A donor and its image at an impenetrable interface

Let r₁ and r₂ be the distances from z = −0.5 and z = 0.5 on the axis. An electron is kept to z > 0, with ψ = 0 on the boundary and H = −½∇² − 0.25/r₁ − 1/r₂ (its own image is neglected), in effective atomic units. Enclose E, the lowest level with L_z = 1, in the 3D continuum.

Bounds are rounded outwards (lower ones down, upper ones up), as are the least and greatest ratios before they are added. Gaps come from the printed numbers.

Removing the wall and merging the charges gives E ≥ −25/128. Dropping the image and moving the wall up to the nucleus instead gives E ≤ −1/18.

With ξ, η = (r₁ ± r₂) and ψ = (x + iy) f(ξ)g(η), 2r₁r₂(H − ε)ψ/ψ = α(ξ) + β(η), where
  αf = (1 − ξ²)f″ − 4ξf′ − (½εξ² + 1.25ξ)f,
  βg = (η² − 1)g″ + 4ηg′ + (½εη² − 0.75η)g.
For positive f and g that vanish at the wall, min α + min β ≥ 0 proves E ≥ ε, and max α + max β ≤ 0 proves E ≤ ε, since (H − ε)ψ/ψ then has one sign (Barta). Write ε = −p²/0.5. Put t = (ξ − 1)/(ξ + 1) in f and η = 1 − t in g, with derivatives in t from now on. The form f = e^(−pξ)(ξ + 1)^σ u(t), with σ = 0.625/p − 2, keeps α bounded. When a quotient's numerator and denominator are expanded in t^j(1 − t)^(n − j), it is a weighted mean of the ratios of their coefficients.

At p = 0.217:
  47089αu = −(47089t − 94178t² + 47089t³)u″ − (94178 − 52157.252t − 82894t²)u′ − (98664.624079 + 77928t)u,
  u = 2 + t,
  α = (−291507.248158 − 202363.372079t + 4966t²)/[47089(2 + t)],
  with ratios −291507.248158/94178 ≈ −3.0953, −785377.868395/235445 ≈ −3.3357, −488904.620237/141267 ≈ −3.4609.
  βg = −(2t − t²)g″ − (4 − 4t)g′ − (0.797089 − 0.844178t + 0.047089t²)g, and a finite β needs g″(1) = 0,
  g = (1 − t)(43 − 3t + t³) = 43 − 46t + 3t² + t³ − t⁴,
  β = (149.725173 + 2.690921t − 34.557361t² + 27.344178t³ + 0.844178t⁴ − 0.047089t⁵)/(43 − 3t + t³),
  with ratios 149.725173/43 ≈ 3.4820, 751.316786/212 ≈ 3.5439, 1473.458053/418 ≈ 3.5250, 1437.069351/413 ≈ 3.4796, 711.25/205 ≈ 3.4695, 146/41 ≈ 3.5610.
Since −3.461 + 3.469 > 0, E ≥ −0.09418.

At p = 0.214:
  22898αu = −(22898t − 45796t² + 22898t³)u″ − (45796 − 23238.688t − 42158t²)u′ − (50131.175192 + 40483.5t)u,
  u = 4 + 3t,
  α = (−337912.700768 − 242611.461576t + 5023.5t²)/[22898(4 + 3t)],
  with ratios −337912.700768/91592 ≈ −3.689, −918436.863112/251878 ≈ −3.646, −575500.662344/160286 ≈ −3.590.
  βg = −(2t − t²)g″ − (4 − 4t)g′ − (0.795796 − 0.841592t + 0.045796t²)g,
  g = (1 − t)(41 − 3t + t³) = 41 − 44t + 3t² + t³ − t⁴,
  β = (143.372364 + 0.89266t − 34.402412t² + 27.341592t³ + 0.841592t⁴ − 0.045796t⁵)/(41 − 3t + t³),
  with ratios 143.372364/41 ≈ 3.497, 717.75448/202 ≈ 3.553, 1402.891868/398 ≈ 3.525, 1363.213956/393 ≈ 3.469, 672.75/195 ≈ 3.450, 138/39 ≈ 3.538.
Since −3.59 + 3.56 < 0, E ≤ −0.09159.

Polynomials fitted to flatten α and β do better, and are checked exactly. Numerical solutions guide the fits and each ε. The ranges are taken at ε ≈ E, and gaps are relative to the free level's binding 1/8 for charge 1.
degree | range of α | range of β | lower | upper | relative gap | seconds
2 | 6.4e-5 | 0.80 | −0.098 | −0.086 | 0.096 | 0.1
3 | 2.7e-6 | 0.18 | −0.0934 | −0.0908 | 0.021 | 0.08
4 | 2.2e-7 | 0.054 | −0.09323 | −0.09249 | 0.0059 | 0.1
6 | 5.8e-9 | 0.0024 | −0.092895 | −0.092862 | 2.6e-4 | 0.1
8 | 2.6e-10 | 1.0e-4 | −0.0928799 | −0.0928784 | 1.2e-5 | 0.2
11 | 6.0e-12 | 8.2e-7 | −0.092879175 | −0.092879162 | 1.0e-7 | 0.2
α and β approach the separation constants −3.510 and 3.510 (uncertified).

Varying the nucleus's z:
nucleus's z | lower | upper
0.35 | −0.09092 | −0.09091
0.45 | −0.09221 | −0.09220
0.5 | −0.09288 | −0.09287
0.7 | −0.09571 | −0.09570